Low levels of a Green–Sellin–Zachor potential, bounded by tangent power laws

In the continuum in three dimensions, H = −½∇² + V(r) in atomic units, with V(r) = −(1 + 5/(1 + 1.5(e^(2r) − 1)))/r. A level (n,ℓ) has n radial nodes and angular momentum ℓ. Bound (0,0), (0,1), (1,0), (0,2), (0,3), (2,0), (1,2), (2,1) and (3,0), with errors relative to each level's binding energy.

Bounds are rounded outwards (lower ones down, upper ones up). Errors and gaps come from the printed numbers.

Here V′ = (1/r + 10/(r(3e^(2r) − 1)) + 60e^(2r)/(3e^(2r) − 1)²)/r is positive, and V″ = −2/r³ + 120(r − 1)e^(2r)/(r²(3e^(2r) − 1)²) − 20/(r³(3e^(2r) − 1)) − 720e^(4r)/(r(3e^(2r) − 1)³). If V is a convex function of h(r), each tangent c + a h lies below V and bounds every level from below, by min–max. Concavity gives upper bounds. Any contact radius t is valid. The tables round the best t, and give the tangent's a and c, the level in the potential a h, and the bound that results. Errors are measured from the middle of the node count's intervals, in the last table.

For h = −1/r, rV″ + 2V′ = 120(1 − 6e^(2r)/(3e^(2r) − 1))e^(2r)/(3e^(2r) − 1)² is negative, so V is concave in h. Then a = 1 + 10/(3e^(2t) − 1) + 60t e^(2t)/(3e^(2t) − 1)² and c = 60e^(2t)/(3e^(2t) − 1)². The Coulomb levels give E ≤ c − 0.5a²/N², with N = n + ℓ + 1. This is best where t³V′ = t(1 + 10/(3e^(2t) − 1) + 60t e^(2t)/(3e^(2t) − 1)²) equals N².
level | N | t | a | c | level of a h | upper | error
(0,0) | 1 | 0.184 | 5.4335 | 7.797 | −14.761 | −6.96 | 13%
(0,1) | 2 | 4 | 1.010 | 0.0022 | −0.1275 | −0.125 | 17%
(1,0) | 2 | 4 | 1.010 | 0.0022 | −0.1275 | −0.125 | 64%
(0,2) | 3 | 9 | 1.000001 | 0.0000001 | −0.0555557 | −0.055555 | 0.18%
(0,3) | 4 | 16 | 1.0000000 | 8×10⁻¹⁴ | −0.031250000 | −0.03124999 | 0.0018%
(2,0) | 3 | 9 | 1.000 | 1×10⁻⁷ | −0.0556 | −0.055 | 46%
(1,2) | 4 | 16 | 1.00000 | 8×10⁻¹⁴ | −0.0312500 | −0.031249 | 0.19%
(2,1) | 4 | 16 | 1.000 | 8×10⁻¹⁴ | −0.03125 | −0.0312 | 9.5%
(3,0) | 4 | 16 | 1.000 | 8×10⁻¹⁴ | −0.03125 | −0.0312 | 35%

From below, V ≥ −6/r gives E ≥ −18/N²: −18.0 for (0,0), −4.50 for (0,1), −4.50 for (1,0), −2.00 for (0,2), −1.13 for (0,3), −2.00 for (2,0), −1.13 for (1,2), −1.13 for (2,1) and −1.13 for (3,0).

A validated node count gives the true levels. They are shown with the gap between the best bounds above, the uncertified mean radius, and the local power 1 + rV″/V′ there:
level | E between | envelope gap | ⟨r⟩ | power
(0,0) | −7.990 and −7.989 | 138% | 0.287 | −1.28
(0,1) | −0.1502 and −0.1501 | 2910% | 3.86 | −1.09
(1,0) | −0.3516 and −0.3515 | 1240% | 2.24 | −1.64
(0,2) | −0.0556548 and −0.0556547 | 3490% | 10.5 | −1.00
(0,3) | −0.03125055 and −0.03125054 | 3520% | 18.0 | −1.00
(2,0) | −0.1014 and −0.1013 | 1920% | 7.46 | −1.00
(1,2) | −0.0313070 and −0.0313069 | 3510% | 20.9 | −1.00
(2,1) | −0.03449 and −0.03448 | 3190% | 20.7 | −1.00
(3,0) | −0.04804 and −0.04803 | 2290% | 15.7 | −1.00

Of the eight steps between these levels in order of energy, the envelopes prove (0,0) < (1,0). Concavity in −1/r itself (Baumgartner–Grosse–Martin) puts (1,0) below (0,1), (1,2) below (0,3), (2,1) below (1,2) and (3,0) below (2,1), in fact by 0.20, 0.000056, 0.0032 and 0.014.